A two-dimensional donor at the focus of a hard half ellipse

Let r₁ and r₂ be the distances from z = −1 and z = 1 on the axis. An electron is kept to r₁ + r₂ < 4 and z > 0, with ψ = 0 on the boundary and H = −½∇² − 1/r₂, in effective atomic units. Enclose E, the lowest level that is even in y, in the continuum (y, z) plane.

Bounds are rounded outwards (lower ones down, upper ones up), as are the least and greatest ratios before they are added. Gaps come from the printed numbers.

Removing the wall gives E ≥ −2. The disc of radius 1 about the nucleus fits inside, so a local-energy bound in it gives E ≤ −1.349. The disc of radius 2 contains the cavity, so a local-energy bound in it gives E ≥ −1.982.

With ξ, η = (r₁ ± r₂)/2 and ψ = f(ξ)g(η), 2r₁r₂(H − ε)ψ/ψ = α(ξ) + β(η), where
  αf = (1 − ξ²)f″ − ξf′ − (2εξ² + 2ξ)f,
  βg = (η² − 1)g″ + ηg′ + (2εη² − 2η)g.
For positive f and g that vanish at the wall, min α + min β ≥ 0 proves E ≥ ε, and max α + max β ≤ 0 proves E ≤ ε, since (H − ε)ψ/ψ then has one sign (Barta). Put ξ = 1 + t in f and η = 1 − t in g, with derivatives in t from now on. When a quotient's numerator and denominator are expanded in t^j(1 − t)^(n − j), it is a weighted mean of the ratios of their coefficients.

At ε = −1.8:
  αf = −(2t + t²)f″ − (1 + t)f′ + (1.6 + 5.2t + 3.6t²)f, and a finite α needs f″(1) = −(2/3)f′(1),
  f = (1 − t)(6 − 6t + 4t² − t³) = 6 − 12t + 10t² − 5t³ + t⁴,
  α = (21.6 − 14.4t − 4.2t² + 13.6t³ + 9.2t⁴ − 3.6t⁵)/(6 − 6t + 4t² − t³),
  with ratios 21.6/6 ≈ 3.6000, 93.6/24 ≈ 3.9000, 154.2/40 ≈ 3.8550, 130.6/35 ≈ 3.7314, 74.2/16 ≈ 4.6375, 22.2/3 ≈ 7.4000.
  βg = −(2t − t²)g″ − (1 − t)g′ − (5.6 − 9.2t + 3.6t²)g, and a finite β needs g″(1) = 0,
  g = (1 − t)(29 − 30t + 24t² − 10t³ + 3t⁴) = 29 − 59t + 54t² − 34t³ + 13t⁴ − 3t⁵,
  β = (−103.4 + 110.8t − 112.8t² + 116.8t³ − 120.2t⁴ + 63.6t⁵ − 10.8t⁶)/(29 − 30t + 24t² − 10t³ + 3t⁴),
  with ratios −103.4/29 ≈ −3.5655, −509.6/144 ≈ −3.5389, −1109.8/309 ≈ −3.5916, −1294.4/366 ≈ −3.5366, −889.6/252 ≈ −3.5302, −344/96 ≈ −3.5833, −56/16 ≈ −3.5000.
Since 3.600 − 3.592 > 0, E ≥ −1.8.

At ε = −1.5:
  αf = −(2t + t²)f″ − (1 + t)f′ + (1 + 4t + 3t²)f,
  f = (1 − t)(12 − 12t + 9t² − 4t³ + t⁴) = 12 − 24t + 21t² − 13t³ + 5t⁴ − t⁵,
  α = (36 − 42t + 30t² + 6t³ − 13t⁴ − 8t⁵ + 3t⁶)/(12 − 12t + 9t² − 4t³ + t⁴),
  with ratios 36/12 ≈ 3.000, 174/60 ≈ 2.900, 360/129 ≈ 2.791, 426/152 ≈ 2.803, 305/103 ≈ 2.961, 110/38 ≈ 2.895, 12/6 ≈ 2.000.
  βg = −(2t − t²)g″ − (1 − t)g′ − (5 − 8t + 3t²)g,
  g = (1 − t)(12 − 11t + 8t² − 3t³ + t⁴) = 12 − 23t + 19t² − 11t³ + 4t⁴ − t⁵,
  β = (−37 + 37t − 37t² + 28t³ − 28t⁴ + 17t⁵ − 3t⁶)/(12 − 11t + 8t² − 3t³ + t⁴),
  with ratios −37/12 ≈ −3.083, −185/61 ≈ −3.033, −407/133 ≈ −3.060, −490/159 ≈ −3.082, −351/110 ≈ −3.191, −140/42 ≈ −3.333, −23/7 ≈ −3.286.
Since 3.00 − 3.03 < 0, E ≤ −1.5.

Polynomials fitted to flatten α and β do better, and are checked exactly. Numerical solutions guide the fits and each ε. The ranges are taken at ε ≈ E, and gaps are relative to the free level's binding 2. Degrees 2 and 3 gave no enclosure.
degree | range of α | range of β | lower | upper | relative gap | seconds
4 | 0.28 | 0.29 | −2.15 | −1.26 | 0.45 | 0.1
6 | 0.0030 | 0.0077 | −1.650 | −1.636 | 0.0070 | 0.09
8 | 1.4e-5 | 2.2e-4 | −1.64287 | −1.64258 | 1.5e-4 | 0.1
11 | 3.7e-10 | 1.2e-6 | −1.6427300 | −1.6427284 | 8.0e-7 | 0.1
α and β approach the separation constants 3.306 and −3.306 (uncertified).

Scaling the wall and both foci together:
focus's z | lower | upper
0.7 | −0.6865 | −0.6864
0.9 | −1.4593 | −1.4592
1 | −1.6428 | −1.6427
1.4 | −1.9252 | −1.9251